Delsarte–Yudin and Cohn–Woo three-point bounds for 36 particles on the sphere S⁵ with the Yukawa repulsion exp(−3r)/r

N = 36 classical particles lie on the unit sphere in ℝ⁶, and r is the chord between two. The energy E sums exp(−3r)/r over all 630 pairs, and E₀ is its minimum.

Bounds are rounded outwards (lower ones down, upper ones up). The percentages that pairs and triples leave or close come from the printed bounds, and shares of the slack are rounded so that they add up.

Write exp(−3r)/r as f(t), with t = x·y = 1 − r²/2. The zonal polynomials of S⁵ are P₁ = t, P₂ = (6t² − 1)/5, P₃ = (8t³ − 3t)/5, P₄ = (80t⁴ − 48t² + 3)/35, P₅ = (24t⁵ − 20t³ + 3t)/7, … By the addition theorem, each structure factor S_k = 1 + (1/18) Σ_pairs P_k(t) is a sum of squares. For h = Σ c_k P_k,
E = 648 c₀ − 18 h(1) + Σ_pairs (f − h) + 18 Σ_(k≥1) c_k S_k,
so E₀ ≥ 648 c₀ − 18 h(1) if h ≤ f and c₁, c₂, … ≥ 0.

Where should h touch f? The uniform moments are ⟨t^j⟩ = 0, 1/6, 0, 1/16, 0, … If S₁ to S_m vanished, a particle's 35 partners would have Σ t^j = 36⟨t^j⟩ − 1 = −1, 5, −1, 5/4, −1, … up to j = m. Rule m, the Gauss or Radau quadrature for these sums, puts w partners at each root t of a polynomial. As f's derivatives are nonnegative, its Hermite interpolant there is an h ≤ f. Each has c_k ≥ 0, and proves E₀ ≥ 18 Σ w f. The last column is the rule's own 1 + Σ w P_(m+1)(t), which no real configuration can make negative. All entries are calculated from the unrounded t and w.
m | polynomial | t (w) | f(t) | lower bound | S_(m+1)
1 | 35t + 1 | −1/35 (35) | 0.009434 | 5.94 | −6.0
2 | (t + 1)(17t − 2) | −1 (4.58), 2/17 (30.42) | 0.001239, 0.01399 | 7.76 | −5.6
3 | 29t² + 5t − 4 | −0.467 (14.85), 0.295 (20.15) | 0.003421, 0.02390 | 9.580 | −0.89
4 | (t + 1)(16t² + t − 2) | −1 (0.69), −0.386 (16.08), 0.324 (18.23) | 0.001239, 0.004066, 0.02625 | 9.8060 | 0.80
At m = 5, 24t³ + 40t² + t − 5 has a root outside (−1, 1). Rule 4 has S₆ = 3.4, S₇ = −0.12, S₈ = 0.67, S₉ = 0.52, S₁₀ = 2.0. Imposing S_k ≥ 0 up to k = 18 gives 9.8082.

For an explicit h of degree 4, round the nodes to −1, −0.4, −0.4, 0.3, 0.3 (doubled where h is tangent). Calculated unrounded and shown to 6 decimals, f's divided differences are
order 0: 0.001239, 0.003947, 0.003947, 0.024285, 0.024285
order 1: 0.004513, 0.008486, 0.029055, 0.078921
order 2: 0.006622, 0.029383, 0.071238
order 3: 0.017509, 0.059792
order 4: 0.032526
h = 0.001239 + 0.004513(t + 1) + 0.006622(t + 1)(t + 0.4) + 0.017509(t + 1)(t + 0.4)² + 0.032526(t + 1)(t + 0.4)²(t − 0.3)
= 0.009641 + 0.026429t + 0.051798t² + 0.066298t³ + 0.032526t⁴
= 0.020307 + 0.05129 P₁ + 0.059428 P₂ + 0.041436 P₃ + 0.01423 P₄.
Here f − h = (t + 1)(t + 0.4)²(t − 0.3)² f⁽⁵⁾(ξ)/120 ≥ 0, h(1) = 0.18669 and E₀ ≥ 9.79.

Could real particles follow rule 4? Call its shells A, B, C. The polynomials ℓ_a = Σ ℓ_ak P_k that are 1 on shell a and 0 on the others are 0.0513 + 0.0769 P₁ + 1.0256 P₂, 0.3604 − 1.5522 P₁ − 1.9125 P₂, 0.5884 + 1.4752 P₁ + 0.8869 P₂. Sums of their products would be uniform averages, so a pair in shell c, at t, would carry 36 Σ ℓ_ak ℓ_bk P_k(t)/n_k − ℓ_a(1)δ_bc − ℓ_b(1)δ_ac triangles with the other sides a and b, where n_k = 1, 6, 20 counts harmonics. The table uses the unrounded t and ℓ, and takes each triangle on one of its sides.
ab on c | Gram determinant | count
AA on A | −4 | −0.355
AB on A | −1.921 | 0.955
AC on A | −0.457 | −0.908
BB on A | −0.597 | −3.197
BC on A | −0.004 | 18.318
CC on A | −0.419 | 0.82
BB on B | 0.437 | 5.163
BC on B | 0.694 | 10.052
CC on B | 0.56 | 7.39
CC on C | 0.754 | 10.683
The count is negative for AA on A, AC on A and BB on A. The count is positive, although a negative determinant forbids the triangle, for AB on A, BC on A and CC on A.

For three distinct particles x, y, z let u = x·y, v = x·z, p = y·z − uv and q = (1 − u²)(1 − v²). The zonal polynomials of the azimuths about x become Q₀ = 1, Q₁ = p, Q₂ = (5p² − q)/4, Q₃ = (7p³ − 3pq)/4, Q₄ = (21p⁴ − 14p²q + q²)/8, Q₅ = (33p⁵ − 30p³q + 5pq²)/8, … Averaged over triples, M_k[i, j] = 34⟨u^i v^j Q_k⟩ + ⟨u^(i+j) (1 − u²)^k⟩ is positive semidefinite, by the same addition theorem, and the Gram determinant requires q ≥ p². A semidefinite program adds this up to total degree D, and interval arithmetic verifies its bound.
D | moments | nearest shells t (w) with w > 0.06, uncertified | lower bound | seconds
8 | 40 | −1 (0.3), −0.9 (0.6), −0.38 (15.9), 0.32 (18), 0.5 (0.1) | 9.8266 | 0.3
10 | 66 | −1 (0.4), −0.83 (0.6), −0.4 (12.8), −0.25 (3.3), 0.33 (17.8) | 9.8476 | 0.6
12 | 101 | …, −0.76 (0.3), −0.55 (2.9), −0.33 (13.3), 0.13 (0.8), 0.33 (17.1) | 9.8577 | 1.5
14 | 146 | …, −0.63 (1.7), −0.36 (13.8), −0.16 (1.1), 0.17 (1.6), 0.34 (16.3) | 9.8651 | 15
16 | 203 | …, −0.4 (6.4), −0.31 (8.2), 0.1 (0.7), 0.28 (4.5), 0.35 (12.8) | 9.8676 | 21

The best of 1000 numerical descents has, numerically, 2 kinds of site (20 + 16). Its pairs lie at t = −1 (×10), −3/5 (×40), −0.369 (×160), −0.359 (×10), −0.320 (×80), 1/5 (×80), 0.320 (×80), 0.359 (×10), 0.369 (×160), where f = 0.001239, 0.002611, 0.004224, 0.004311, 0.004698, 0.01778, 0.02596, 0.02960, 0.03057 (at the unrounded t). Its verified energy gives 9.8676 ≤ E₀ ≤ 9.8988. Random positions average 18.198, so the correlation energy (the amount that the upper bound saves) is 8.299. Pairs alone leave 1.1% of the correlation energy. Triples close 20.3% of that at D = 8, 43.5% at D = 10, 54.6% at D = 12, 62.8% at D = 14 and 65.6% at D = 16, leaving 0.38%.

At D = 10 the gain over pairs (uncertified) falls to 81% without M₀, 18% without M₁, 48% without M₂ and 28% without M₃. It stays above 95% without any one of q ≥ p², M₄ and M₅. At D = 16, S₁ to S₈ are 0, 0.00084, 0, 0.072, 0.91, 3.0, 0.29, 0.67 in the relaxed optimum (where 0 means under 10⁻⁴) and 0, 0.0066, 0, 0.087, 0.94, 2.9, 0.20, 0.75 in the trial. On the trial, the certificate's slack comes from penalized triangles (27%), M₃ (27%), M₁ (17%), M₄ (16%), M₂ (11%) and smaller terms (2%). No pair's slack can exceed the gap, so interval bounds on it show that a ground state has every r ≥ 0.47.